Glauber dynamics of the Ising model with mixed couplings in a field on the anisotropic triangular lattice

Every site of the anisotropic triangular lattice (each site has 4 slanted bonds and 2 horizontal bonds) has a spin + or −. A configuration's weight has a factor 3/2 per slanted bond with equal spins, 4/5 per horizontal bond with equal spins and 2 per +. At rate 1 each site is redrawn given the rest. Bound the generator's least nonzero decay rate Δ, for all large periodic systems whose sides are multiples of 6 cells.

All bounds and ranges are rounded outwards (lower limits down, upper ones up). The percentage width comes from the printed bounds.

Dobrushin's bound. A one-site difference between two coupled copies heals at rate 1. It spreads to a neighbour no faster than its influence, the total variation by which it changes that neighbour's law. So Δ ≥ 1 − Σ influence. Throughout, outside neighbours are treated as independent, even if shared or adjacent, which only adds cases. A site's law, as one neighbour (the partner) changes, with one row for each value of its odds:
other neighbours | odds +:− without the partner | P(+) if the partner is +, − | influence (decimals rounded up)
slanted bond (largest only):
slanted ++−, horizontal ++ | 48:25 | 72/97, 32/57 | 1000/5529
slanted ++−, horizontal +− | 3:1 | 9/11, 2/3 | 5/33
slanted +−−, horizontal ++ | 64:75 | 32/57, 128/353 | 0.1988
slanted +−−, horizontal +− | 4:3 | 2/3, 8/17 | 10/51
slanted +−−, horizontal −− | 25:12 | 25/33, 25/43 | 250/1419
slanted −−−, horizontal ++ | 256:675 | 128/353, 512/2537 | 0.1608
slanted −−−, horizontal +− | 16:27 | 8/17, 32/113 | 360/1921
slanted −−−, horizontal −− | 25:27 | 25/43, 50/131 | 1125/5633
horizontal bond (largest only):
slanted +++−, horizontal + | 18:5 | 72/97, 9/11 | 81/1067
slanted +++−, horizontal − | 45:8 | 9/11, 225/257 | 162/2827
slanted ++−−, horizontal + | 8:5 | 32/57, 2/3 | 2/19
slanted ++−−, horizontal − | 5:2 | 2/3, 25/33 | 1/11
slanted +−−−, horizontal + | 32:45 | 128/353, 8/17 | 648/6001
slanted +−−−, horizontal − | 10:9 | 8/17, 25/43 | 81/731
slanted −−−−, horizontal + | 128:405 | 512/2537, 32/113 | 0.0814
slanted −−−−, horizontal − | 40:81 | 32/113, 50/131 | 0.0985
With the largest influences rounded up, 1 − (4·0.1998 + 2·81/731) is about −0.021, so it fails.

Pairs. Minus the generator is a sum H of projectors hₓ = 1 − (conditional average over site x), which commute unless adjacent, so H² ≥ H + Σ{h,h′} over bonds. Also {h,h′} ≥ −c(h + h′), with c the two sites' maximal correlation given the rest. The largest distinct values:
bond | their odds without each other | joint weights | c²
slanted | 25:27, 25:27 | [[625,450], [450,729]] | 253125²/(1075·1179·1075·1179) = 0.0399
horizontal | 10:9, 10:9 | [[200,225], [225,162]] | 18225²/(425·387·425·387) = 6561/534361
So the largest c on each bond equals the largest influence, and this gains nothing on Dobrushin.

The coefficient of h may depend on the other sites, which h leaves alone. An exact check shows {h,h′} + ah + a′h′ ≥ 0 with these a, listed by the site's odds without its partner, for partner +, −:
slanted bond: 108:25 → 0.2, 0.047; 675:64 → 0.183, 0.006; 256:675 → 0.263, 0.2; 27:4 → 0.188, 0.025; 48:25 → 0.236, 0.104; 75:16 → 0.21, 0.04; 64:75 → 0.264, 0.165; 3:1 → 0.219, 0.069; 4:3 → 0.253, 0.132; 25:12 → 0.237, 0.096; 16:27 → 0.27, 0.183; 25:27 → 0.265, 0.158
horizontal bond: 81:10 → 0.039, 0.097; 405:32 → 0.028, 0.072; 128:405 → 0.038, 0.094; 18:5 → 0.06, 0.145; 45:8 → 0.048, 0.121; 32:45 → 0.059, 0.142; 40:81 → 0.05, 0.122; 8:5 → 0.07, 0.166; 10:9 → 0.067, 0.161; 5:2 → 0.066, 0.162
Over its bonds, a site's a add up, for example, to 0.047 + 3·0.236 + 2·0.06 = 0.875 amid slanted +++−, horizontal ++; 0.025 + 3·0.219 + 0.145 + 0.048 = 0.875 amid slanted +++−, horizontal +−; 2·0.104 + 2·0.264 + 2·0.07 = 0.876 amid slanted ++−−, horizontal ++; 2·0.069 + 2·0.253 + 0.166 + 0.066 = 0.876 amid slanted ++−−, horizontal +−; 2·0.04 + 2·0.237 + 2·0.162 = 0.878 amid slanted ++−−, horizontal −−; 0.263 + 3·0.165 + 2·0.059 = 0.876 amid slanted +−−−, horizontal ++; 3·0.132 + 0.27 + 0.142 + 0.067 = 0.875 amid slanted +−−−, horizontal +−; 3·0.096 + 0.265 + 2·0.161 = 0.875 amid slanted +−−−, horizontal −−. The largest possible sum is 0.878, so Δ ≥ 0.122.

Clusters. A semidefinite program shares the products in H² among the bonds and the connected sets of k sites, so that each set's Σb{h,h′} + Σah is ≥ 0 for every boundary. Then Δ ≥ 1 − Σa, summed over the sets that contain a site.
k | shapes | boundary cases | Δ ≥ (each a constant) | Δ ≥ (each a depends on the neighbours) | unknowns in the latter | seconds
2 | 2 | 133 | fails (≈ −0.020) | 0.126 | 44 | 0.08
3 | 4 | 2394 | 0.429 | 0.499 | 274 | 6
Without the positive products of non-neighbours, k = 3 gives 0.499.

Upper bound. Δ ≤ ⟨H²⟩/⟨H⟩ for any test function. Take Σεₓuₓ, with u = 1, −1 on +, − and ε of one sign. With dₓ = hₓuₓ, the ratio is 1 + 2Σ_bonds Re(ε*ε′)⟨dd′⟩/Σ_sites |ε|²⟨d²⟩. Each average lies between its extremes over all boundary conditions of a surrounding patch:
patch | ⟨d²⟩ | ⟨dd′⟩ slanted | ⟨dd′⟩ horizontal | Δ ≤
10 sites (0.02 s) | 0.516 to 0.828 | −0.137 to −0.067 | 0.032 to 0.077 | 0.863
14 sites (0.05 s) | 0.553 to 0.786 | −0.13 to −0.073 | 0.0351 to 0.0634 | 0.790
20 sites (0.5 s) | 0.611 to 0.715 | −0.114 to −0.081 | 0.0392 to 0.0592 | 0.713
Per cell, the last is 1 + (−4·0.081 + 2·0.0592)/(0.715). So 0.499 ≤ Δ ≤ 0.713, a width of 30% of the upper bound.